Tsirelson's bound for a Bell operator with 3 + 2 observables

Hermitian operators Aᵢ on one system and Bⱼ on another all square to 1. Let E₀ be the least mean of H over all such operators and all states. Does the bound for numbers ±1 still hold?
  (a) H = A₁(2B₁ + B₂) + A₂(2B₁ + B₂) + A₃(2B₁ − 2B₂)
  (b) H = A₁(B₁ + B₂) + A₂(B₁ + B₂) + A₃(B₁ − B₂)
  (c) H = A₁(2B₁ + B₂) + A₂(B₁ + B₂) + A₃(B₁ − B₂)
  (d) H = A₁(3B₁ + 3B₂) + A₂(2B₁ − B₂) + A₃(B₁ − 2B₂)

Bounds are rounded outwards (lower ones down, upper ones up). Percentages come from the rounded numbers as printed.

(a) Write H = Σ AᵢCᵢ. With numbers ±1, the best A's give −Σ|Cᵢ|, and B₁ = 1 loses nothing. The signs of the B's give Σ|Cᵢ| = 6 for ++, 6 for +−. So classically H ≥ −6.

For operators, with braces for anticommutators,
  C₁² = 5 + 2{B₁, B₂}
  C₂² = 5 + 2{B₁, B₂}
  C₃² = 8 − 4{B₁, B₂}
Weights are chosen roughly in proportion to 1/√⟨Cᵢ²⟩ at a numerical minimum of ⟨H⟩. The anticommutators cancel or fit into squares: W = C₁² + C₂² + C₃² = 18. As ⟨AᵢCᵢ⟩² ≤ ⟨Cᵢ²⟩, Cauchy–Schwarz gives ⟨H⟩² ≤ (1 + 1 + 1)·18 = 54, and E₀ ≥ −3√6 ≥ −7.3485.

In a singlet, spin components along unit vectors a and b have the mean product −a·b, so an Aᵢ along Cᵢ gives minus its length. With Pauli matrices Z and X, take B₁ = Z, B₂ = (5/13)Z + (12/13)X. Then
  C₁ = (31/13)Z + (12/13)X, of length √1105/13
  C₂ = (31/13)Z + (12/13)X, of length √1105/13
  C₃ = (16/13)Z − (24/13)X, of length 8√13/13
and ⟨H⟩ ≤ −7.3328, which breaks the classical bound.

Hence −7.3485 ≤ E₀ ≤ −7.3328, a gap of 1.2% of the trial state's violation of the classical bound (7.3328 − 6 = 1.3328).

(b) The signs of the B's give Σ|Cᵢ| = 4 for ++, 2 for +−. So classically H ≥ −4.

For operators,
  C₁² = 2 + {B₁, B₂}
  C₂² = 2 + {B₁, B₂}
  C₃² = 2 − {B₁, B₂}
Then W = C₁² + C₂² + 2C₃² = 8. So ⟨H⟩² ≤ (1 + 1 + 1/2)·8 = 20, and E₀ ≥ −2√5 ≥ −4.4722.

Take B₁ = Z, B₂ = (3/5)Z + (4/5)X. Then
  C₁ = (8/5)Z + (4/5)X, of length 4√5/5
  C₂ = (8/5)Z + (4/5)X, of length 4√5/5
  C₃ = (2/5)Z − (4/5)X, of length 2√5/5
and ⟨H⟩ = −2√5 ≤ −4.4721, which breaks the classical bound. The bounds meet, so E₀ = −2√5 ≈ −4.4721.

(c) The signs of the B's give Σ|Cᵢ| = 5 for ++, 3 for +−. So classically H ≥ −5.

For operators,
  C₁² = 5 + 2{B₁, B₂}
  C₂² = 2 + {B₁, B₂}
  C₃² = 2 − {B₁, B₂}
Then W = C₁² + 2C₂² + 4C₃² = 17. So ⟨H⟩² ≤ (1 + 1/2 + 1/4)·17 = 119/4, and E₀ ≥ −√119/2 ≥ −5.4544.

Take B₁ = Z, B₂ = (3/5)Z + (4/5)X. Then
  C₁ = (13/5)Z + (4/5)X, of length √185/5
  C₂ = (8/5)Z + (4/5)X, of length 4√5/5
  C₃ = (2/5)Z − (4/5)X, of length 2√5/5
and ⟨H⟩ ≤ −5.4035, which breaks the classical bound.

Hence −5.4544 ≤ E₀ ≤ −5.4035, a gap of 13% of the trial state's violation of the classical bound (5.4035 − 5 = 0.4035).

(d) The signs of the B's give Σ|Cᵢ| = 8 for ++, 6 for +−. So classically H ≥ −8.

For operators,
  C₁² = 18 + 9{B₁, B₂}
  C₂² = 5 − 2{B₁, B₂}
  C₃² = 5 − 2{B₁, B₂}
Then W = C₁² + 2C₂² + 2C₃² = 38 + {B₁, B₂} = 40 − [(B₁ − B₂)²] ≤ 40. So ⟨H⟩² ≤ (1 + 1/2 + 1/2)·40 = 80, and E₀ ≥ −4√5 ≥ −8.9443.

Take B₁ = Z, B₂ = X. Then
  C₁ = 3Z + 3X, of length 3√2
  C₂ = 2Z − X, of length √5
  C₃ = Z − 2X, of length √5
and ⟨H⟩ = −3√2 − 2√5 ≤ −8.7147, which breaks the classical bound.

Hence −8.9443 ≤ E₀ ≤ −8.7147, a gap of 32% of the trial state's violation of the classical bound (8.7147 − 8 = 0.7147).